Density-matrix bounds for H₂PPH as the P1–P2 bond stretches, (5e, 5o)

The model geometry is C1, with these bond lengths in Å: P1–P2 2.19; P1–H1 1.43; P2–H2 1.42; P2–H3 1.42. Angles: H2–P2–P1 96°, H3–P2–P1 99°, H1–P1–P2 92°. Dihedrals: H2–P2–P1–H1 160°, H3–P2–P1–H1 64°. From there P1–P2 is set to r = 1.9, 2.19, 2.6, 3.2, 3.7, 4.4 and 5.5 Å, the pieces moving rigidly. At each point H is the Coulomb Hamiltonian of 5 electrons in the 5 natural orbitals of a doublet CASSCF/def2-SVP solution, with 14 inner orbitals kept full. This finite model is defined by its integrals in double precision, and its lower bounds say nothing about the continuum.

Orbitals at 2.19 Å (main atomic weights):
1: σ(P1–P2, P2–H3); P2 3p 46%, H3 1s 25%
2: σ(P1–P2, P2–H3); P2 3p 45%, P1 3p 30%
3: P1 3p
4: σ*(P1–P2, P2–H3); P2 3p 31%, P1 3p 29%, H3 1s 19%
5: σ*(P1–P2, P2–H3); P2 3p 49%, H3 1s 29%

E(r) is H's lowest doublet eigenvalue, in millihartree (mEh) from −682.976 hartree. The correlation energy will mean its depth below Φ, the high-spin determinant of these orbitals with most weight in that state. How do the lower bounds hold up along this path, and what do they prove about its shape?

Energy bounds are rounded outwards (lower ones down, upper ones up). The gaps and percentages that follow come from the printed numbers, and are rounded up where marked ≤.

⟨H⟩ is linear in the one- and two-electron density matrices (the moments), so its minimum under conditions that every state obeys is a lower bound, here certified in interval arithmetic. The minimizing moments are called the optimum. With annihilators a, occupations n = a†a and their total N, ⟨B†B⟩ ≥ 0 for any linear combination B of monomials aa (D), a†a† (Q) or a†a (G). For aaa (T1) or a†aa (T2), the three-electron terms cancel in ⟨B†B + BB†⟩ ≥ 0. With S_z = S = 1/2, the sum rules are ⟨X(N↑ − 3)⟩ = ⟨X(N↓ − 2)⟩ = ⟨XS₊⟩ = 0 for X = 1 or a†a.

Full CI gives the trial state Ψ, which is numerically exact, so the gaps below are the lower bounds' own slack.
r | natural occupations | weight of Φ | correlation energy | E ≤
1.9 Å | 1.99 1.98 1.00 0.02 0.01 | 0.98 | 24.0 | 15.297
2.19 Å | 1.98 1.98 1.00 0.02 0.02 | 0.98 | 28.0 | −28.331
2.6 Å | 1.98 1.92 1.00 0.08 0.02 | 0.94 | 38.2 | −16.629
3.2 Å | 1.98 1.66 1.00 0.34 0.02 | 0.79 | 69.0 | 14.793
3.7 Å | 1.98 1.37 1.00 0.63 0.02 | 0.60 | 105 | 26.454
4.4 Å | 1.98 1.14 1.00 0.86 0.02 | 0.45 | 147 | 30.441
5.5 Å | 1.98 1.02 1.00 0.98 0.02 | 0.38 | 183 | 31.466
At 3.7 Å, 4.4 Å and 5.5 Å, Φ is a poor reference. It may lie well above the Hartree–Fock determinant, which would make the relative gaps there look smaller.

Lower bounds, with each gap as a share of the correlation energy:
r | DQ | DQG | DQG+T1 | DQG+T1+T2
1.9 Å | −4.23 (81%) | 14.456 (3.5%) | 15.264 (0.14%) | 15.295 (≤ 0.0084%)
2.19 Å | −51.6 (83%) | −29.364 (3.7%) | −28.379 (0.17%) | −28.333 (≤ 0.0072%)
2.6 Å | −56.0 (103%) | −17.855 (3.2%) | −16.692 (0.16%) | −16.632 (0.0079%)
3.2 Å | −98.0 (163%) | 13.640 (1.7%) | 14.759 (0.049%) | 14.790 (0.0043%)
3.7 Å | −126.9 (146%) | 25.599 (0.81%) | 26.437 (0.016%) | 26.452 (≤ 0.0020%)
4.4 Å | −157.6 (128%) | 29.897 (0.37%) | 30.438 (0.0020%) | 30.440 (≤ 0.00069%)
5.5 Å | −190 (121%) | 31.062 (0.22%) | 31.465 (≤ 0.00055%) | 31.465 (≤ 0.00055%)
mean seconds | 0.1 | 0.3 | 0.5 | 2.5

Next is the DQG optimum, uncertified. An eigenvalue is the least value of a condition's mean square over B with coefficients of norm 1 (– if above −10⁻⁵).
r | DQG gap | largest difference from Ψ's occupations | T1 eigenvalue | T2 eigenvalue | gap closed by T1
1.9 Å | 0.841 | 0.0010 | −0.0011 | −0.0017 | 96%
2.19 Å | 1.033 | 0.0021 | −0.0017 | −0.0027 | 95%
2.6 Å | 1.226 | 0.0017 | −0.0031 | −0.0049 | 95%
3.2 Å | 1.153 | 0.0023 | −0.0046 | −0.0071 | 97%
3.7 Å | 0.855 | 0.0071 | −0.0052 | −0.0076 | 98%
4.4 Å | 0.544 | 0.0068 | −0.0064 | −0.0084 | 99.4%
5.5 Å | 0.404 | 0.0035 | −0.0076 | −0.0097 | 99.8%

At 2.19 Å, Ψ has the leading weights |22100⟩ 0.976, |11111⟩ 0.0077, |20102⟩ 0.0039 (digits are occupations of that point's natural orbitals, in order). The DQG optimum violates T1, for example on orbitals 1, 2 [σ(P1–P2, P2–H3)] and 4, 5 [σ*(P1–P2, P2–H3)]. Take B₁ = a₅↓a₅↑a₁↑ and B₂ = a₅↓a₄↑a₂↑ (braces are anticommutators).
rounded mean of | Ψ | DQG
{B₁†, B₁} = n₁↑n₅↑n₅↓ + (1−n₁↑)(1−n₅↑)(1−n₅↓) = 1 − n₁↑ − n₅↑ − n₅↓ + n₁↑n₅↑ + n₁↑n₅↓ + n₅↑n₅↓ | 0.0085 | 0.0101
{B₂†, B₂} = n₂↑n₄↑n₅↓ + (1−n₂↑)(1−n₄↑)(1−n₅↓) | 0.0049 | 0.0033
{B₁†, B₂} = [n₅↓ + (1−n₅↓)]a†₁↑a†₅↑a₄↑a₂↑ = a†₁↑a†₅↑a₄↑a₂↑ | 0.0063 | 0.0065
In the last column the cross term's size exceeds the Cauchy–Schwarz limit √(0.0101×0.0033) = 0.0058. For B = B₁ − 2B₂, ⟨B†B + BB†⟩ = 0.0101 + 4×0.0033 − 4×0.0065 = −0.0027, against 0.0029 in Ψ. Alone, this 2×2 block gives E ≥ −29.310, closing 5.2% of the gap.

That optimum also violates T2, for example on orbitals 1, 2 [σ(P1–P2, P2–H3)] and 4, 5 [σ*(P1–P2, P2–H3)]. Take B₁ = a†₅↑a₄↓a₂↑ and B₂ = a†₄↑a₄↓a₁↑.
rounded mean of | Ψ | DQG
{B₁†, B₁} = n₂↑n₄↓(1−n₅↑) + (1−n₂↑)(1−n₄↓)n₅↑ = n₅↑ + n₂↑n₄↓ − n₂↑n₅↑ − n₄↓n₅↑ | 0.00891 | 0.00999
{B₂†, B₂} = n₁↑(1−n₄↑)n₄↓ + (1−n₁↑)n₄↑(1−n₄↓) | 0.00528 | 0.00371
{B₁†, B₂} = −[n₄↓ + (1−n₄↓)]a†₂↑a†₄↑a₅↑a₁↑ = −a†₂↑a†₄↑a₅↑a₁↑ | −0.00627 | −0.00648
In the last column the cross term's size exceeds the Cauchy–Schwarz limit √(0.00999×0.00371) = 0.00609. For B = B₁ + 2B₂, ⟨B†B + BB†⟩ = 0.00999 + 4×0.00371 − 4×0.00648 = −0.00109, against 0.00495 in Ψ. Alone, this 2×2 block gives E ≥ −29.361, closing 0.3% of the gap.

At 2.6 Å, where the DQG gap is largest in mEh, Ψ has the leading weights |22100⟩ 0.943, |20120⟩ 0.037, |02102⟩ 0.0097. The DQG optimum violates T1, for example on orbitals 1 [σ(P2–H3)], 2 [σ(P1–P2)], 4 [σ*(P1–P2)] and 5 [σ*(P2–H3)]. Take B₁ = a₄↑a₁↓a₁↑ and B₂ = a₅↑a₂↓a₁↑.
rounded mean of | Ψ | DQG
{B₁†, B₁} = n₁↑n₁↓n₄↑ + (1−n₁↑)(1−n₁↓)(1−n₄↑) = 1 − n₁↑ − n₁↓ − n₄↑ + n₁↑n₁↓ + n₁↑n₄↑ + n₁↓n₄↑ | 0.0530 | 0.0515
{B₂†, B₂} = n₁↑n₂↓n₅↑ + (1−n₁↑)(1−n₂↓)(1−n₅↑) | 0.0006 | 0.0002
{B₁†, B₂} = [n₁↑ + (1−n₁↑)]a†₁↓a†₄↑a₅↑a₂↓ = a†₁↓a†₄↑a₅↑a₂↓ | 0.0040 | 0.0072
In the last column the cross term's size exceeds the Cauchy–Schwarz limit √(0.0515×0.0002) = 0.0032. For B = B₁ − 5B₂, ⟨B†B + BB†⟩ = 0.0515 + 25×0.0002 − 10×0.0072 = −0.0155, against 0.0280 in Ψ. Alone, this 2×2 block gives E ≥ −17.807, closing 3.9% of the gap.

That optimum also violates T2, for example on orbitals 1 [σ(P2–H3)], 2 [σ(P1–P2)], 4 [σ*(P1–P2)] and 5 [σ*(P2–H3)]. Take B₁ = a†₅↓a₄↑a₁↓ and B₂ = a†₅↓a₅↑a₂↓.
rounded mean of | Ψ | DQG
{B₁†, B₁} = n₁↓n₄↑(1−n₅↓) + (1−n₁↓)(1−n₄↑)n₅↓ = n₅↓ + n₁↓n₄↑ − n₁↓n₅↓ − n₄↑n₅↓ | 0.0531 | 0.0517
{B₂†, B₂} = n₂↓n₅↑(1−n₅↓) + (1−n₂↓)(1−n₅↑)n₅↓ | 0.0007 | −0.0001
{B₁†, B₂} = [(1−n₅↓) + n₅↓]a†₁↓a†₄↑a₅↑a₂↓ = a†₁↓a†₄↑a₅↑a₂↓ | 0.0040 | 0.0072
The last column's −0.0001 for B₂ is already impossible, and the cross term makes it worse. For B = B₁ − 5B₂, ⟨B†B + BB†⟩ = 0.0517 − 25×0.0001 − 10×0.0072 = −0.0228, against 0.0306 in Ψ. Alone, this 2×2 block gives E ≥ −17.848, closing 0.6% of the gap.

At 5.5 Å, Ψ has the leading weights |22100⟩ 0.382, |20120⟩ 0.359, |21110⟩ 0.246. The DQG optimum violates T2, for example on orbitals 1 [σ(P2–H3)], 2 [σ(P1–P2)], 4 [σ*(P1–P2)] and 5 [σ*(P2–H3)]. Take B₁ = a†₂↑a₅↑a₁↑ and B₂ = a†₄↓a₅↑a₁↓.
rounded mean of | Ψ | DQG
{B₁†, B₁} = n₁↑(1−n₂↑)n₅↑ + (1−n₁↑)n₂↑(1−n₅↑) = n₂↑ − n₁↑n₂↑ + n₁↑n₅↑ − n₂↑n₅↑ | 0.0008 | 0.0004
{B₂†, B₂} = n₁↓(1−n₄↓)n₅↑ + (1−n₁↓)n₄↓(1−n₅↑) | 0.0002 | −0.0007
{B₁†, B₂} = −[n₅↑ + (1−n₅↑)]a†₁↑a†₄↓a₂↑a₁↓ = −a†₁↑a†₄↓a₂↑a₁↓ | −0.0001 | 0.0036
The last column's −0.0007 for B₂ is already impossible, and the cross term makes it worse. For B = B₁ − B₂, ⟨B†B + BB†⟩ = 0.0004 − 0.0007 − 2×0.0036 = −0.0075, against 0.0012 in Ψ. Alone, this 2×2 block, the better of two tried, gives E ≥ 31.116, closing 13% of the gap.

One point's lower bound and another's upper bound enclose E(5.5 Å) − E(2.19 Å), which the trial energies put at 59.797.
conditions | at least | at most | width over that
DQG | 31.062 − (−28.331) = 59.393 | 31.466 − (−29.364) = 60.83 | 2.4%
DQG+T1 | 31.465 − (−28.331) = 59.796 | 31.466 − (−28.379) = 59.845 | 0.082%
DQG+T1+T2 | 31.465 − (−28.331) = 59.796 | 31.466 − (−28.333) = 59.799 | 0.0050%
DQG proves that 2.19 Å is the lowest of these points in this orbital space, whereas DQ cannot rule out 2.6 Å, 3.2 Å, 3.7 Å, 4.4 Å or 5.5 Å.